The transverse-field Ising model on a polyhedron of 10 triangles and 3 quadrilaterals, at Γ = 1

With Pauli matrices on 10 sites, H = C − Γ Σ Xᵢ and C = Σ J ZᵢZⱼ over 21 bonds:
J = 2 on 5–6, 8–9
J = 1 on 1–10, 2–9, 3–7, 4–6, 6–7, 9–10
J = −1 on 1–2, 1–4, 2–3, 2–7, 2–8, 2–10, 3–4, 4–5, 4–7, 4–10, 5–10, 7–8, 7–10
Bound the lowest energy E₀.

Bounds are rounded outwards (lower ones down, upper ones up), and the values g(b) are rounded down before they are summed. Errors come from the printed bounds.

C is least, −19, in 2 configurations, such as {6,9} down, which frustrates 1–10, 3–7. So −19 − 10×1 = −29 ≤ E₀ ≤ −19. Give each site half of its bonds' energy, of size at most ½Σ|J|. Xᵢ anticommutes with that, so E₀ ≥ −2×√(1² + 1.5²) − 4×√(1² + 2²) − 4×√(1² + 3²) ≥ −25.199. That ignores frustration. Sharing out only 0.65C, and bounding the rest by C's minimum, E₀ ≥ −0.35×19 − 2×√(1² + 0.975²) − 4×√(1² + 1.3²) − 4×√(1² + 1.95²) ≥ −24.770.

No off-diagonal element is positive, so E₀ ≥ min Hψ/ψ over configurations, for any ψ > 0 (Barta). Take ψ = r^(C/2) with r = 0.7. If flipping site i raises C by 2bᵢ, then Hψ/ψ = Σ g(bᵢ) with g(b) = −b/2 − 0.7ᵇ, which is at least −3.118 at b = 6, −2.241 at 4, −1.843 at 3, −1.49 at 2, −1.2 at 1, −1 at 0, −0.929 at −1, −1.041 at −2, −1.416 at −3, −2.165 at −4, −5.5 at −6. The worst configuration at each value of C:
C | configurations | down spins of the worst | Hψ/ψ
−19 | 2 | {6,9} | 2g(6) + 6g(4) + 2g(1) ≥ −22.082
−17 | 4 | {1,6,9} | g(6) + 7g(4) + g(1) + g(−1) ≥ −20.934
−15 | 2 | {1,3,6,9} | 2g(6) + 4g(4) + 2g(2) + 2g(−1) ≥ −20.038
−11 | 24 | {6} | g(6) + 4g(4) + g(2) + 2g(1) + g(0) + g(−4) ≥ −19.137
−9 | 48 | {3,6} | g(6) + 3g(4) + 2g(2) + g(1) + g(0) + g(−1) + g(−4) ≥ −18.115
−7 | 60 | {2,6,9} | g(6) + 2g(4) + 4g(2) + 2g(−1) + g(−6) ≥ −20.918
−5 | 56 | {2,3,4,5,7,8} | 2g(4) + 5g(2) + g(1) + g(−3) + g(−6) ≥ −20.048
−3 | 126 | {2,4,5,7,8} | 3g(4) + 2g(2) + 2g(0) + g(−1) + g(−3) + g(−6) ≥ −19.548
−1 | 180 | {1,2,4,6,9} | g(3) + 5g(2) + g(0) + g(−3) + 2g(−4) ≥ −16.039
1 | 154 | {4,6} | g(4) + 3g(2) + 2g(0) + 2g(−1) + g(−4) + g(−6) ≥ −18.234
3 | 160 | {2,3,4,5,7} | g(4) + 2g(2) + g(1) + 2g(0) + g(−2) + g(−3) + g(−4) + g(−6) ≥ −18.543
5 | 92 | {2,4,6,9} | 4g(2) + 2g(0) + 2g(−3) + 2g(−6) ≥ −21.792
7 | 56 | {1,5,6,7} | g(3) + 3g(0) + g(−1) + 2g(−2) + 3g(−4) ≥ −14.349
9 | 40 | {2,4,6} | 2g(2) + g(0) + 3g(−2) + 2g(−3) + g(−4) + g(−6) ≥ −17.6
11 | 8 | {3,5,6,7} | g(1) + 2g(0) + 3g(−2) + g(−3) + 2g(−4) + g(−6) ≥ −17.569
13 | 12 | {1,3,5,6,7} | g(0) + g(−1) + 4g(−2) + g(−3) + 2g(−4) + g(−6) ≥ −17.339
So Barta's bound is E₀ ≥ −22.082.

The eigenvector certifies −20.76338 ≤ E₀ ≤ −20.76337. It has mean X ≈ 0.33, and weight ≈ 0.65 on the 2 minima of C. Optimized Barta and Rayleigh bounds, with sizes counted after symmetry, and errors from that upper end relative to the 1.76337 that it gains below −19:
  log ψ ∝ C (1 parameter): −22.057 (73%) and −20.365 (23%)
  a weight per bond (11 parameters): −21.125 (21%) and −20.555 (12%)
  + ZᵢZⱼ at distance 2 (23 parameters): −20.910 (8.3%) and −20.707 (3.2%)
  + all ZᵢZⱼ (25 parameters): −20.888 (7.1%) and −20.712 (2.9%)
  + any function of each bᵢ (36 parameters, 0.2 s): −20.779 (0.89%) and −20.7570 (0.36%)
Minimizing ⟨H⟩ subject only to ⟨O†O⟩ ≥ 0 needs no enumeration. It gives −21.005 (14%; 80 moments) with O spanned by 1 and single Paulis, −21.005 (14%; 222 moments) with bond ZZ too and −20.7691 (0.32%; 1607 moments, 2 s) with all bond strings.

The two simple lower bounds at other fields, each retuned, with wC shared out among the sites and the rest bounded by C's minimum:
Γ | w | anticommutation ≥ | r | Barta ≥ | E₀ ≤
0.25 | 0.15 | −20.45 | 0.54 | −19.41 | −19.11
3 | 1 | −38.11 | 0.848 | −35.63 | −32.93
10 | 1 | −102.78 | 0.9502 | −101.64 | −100.70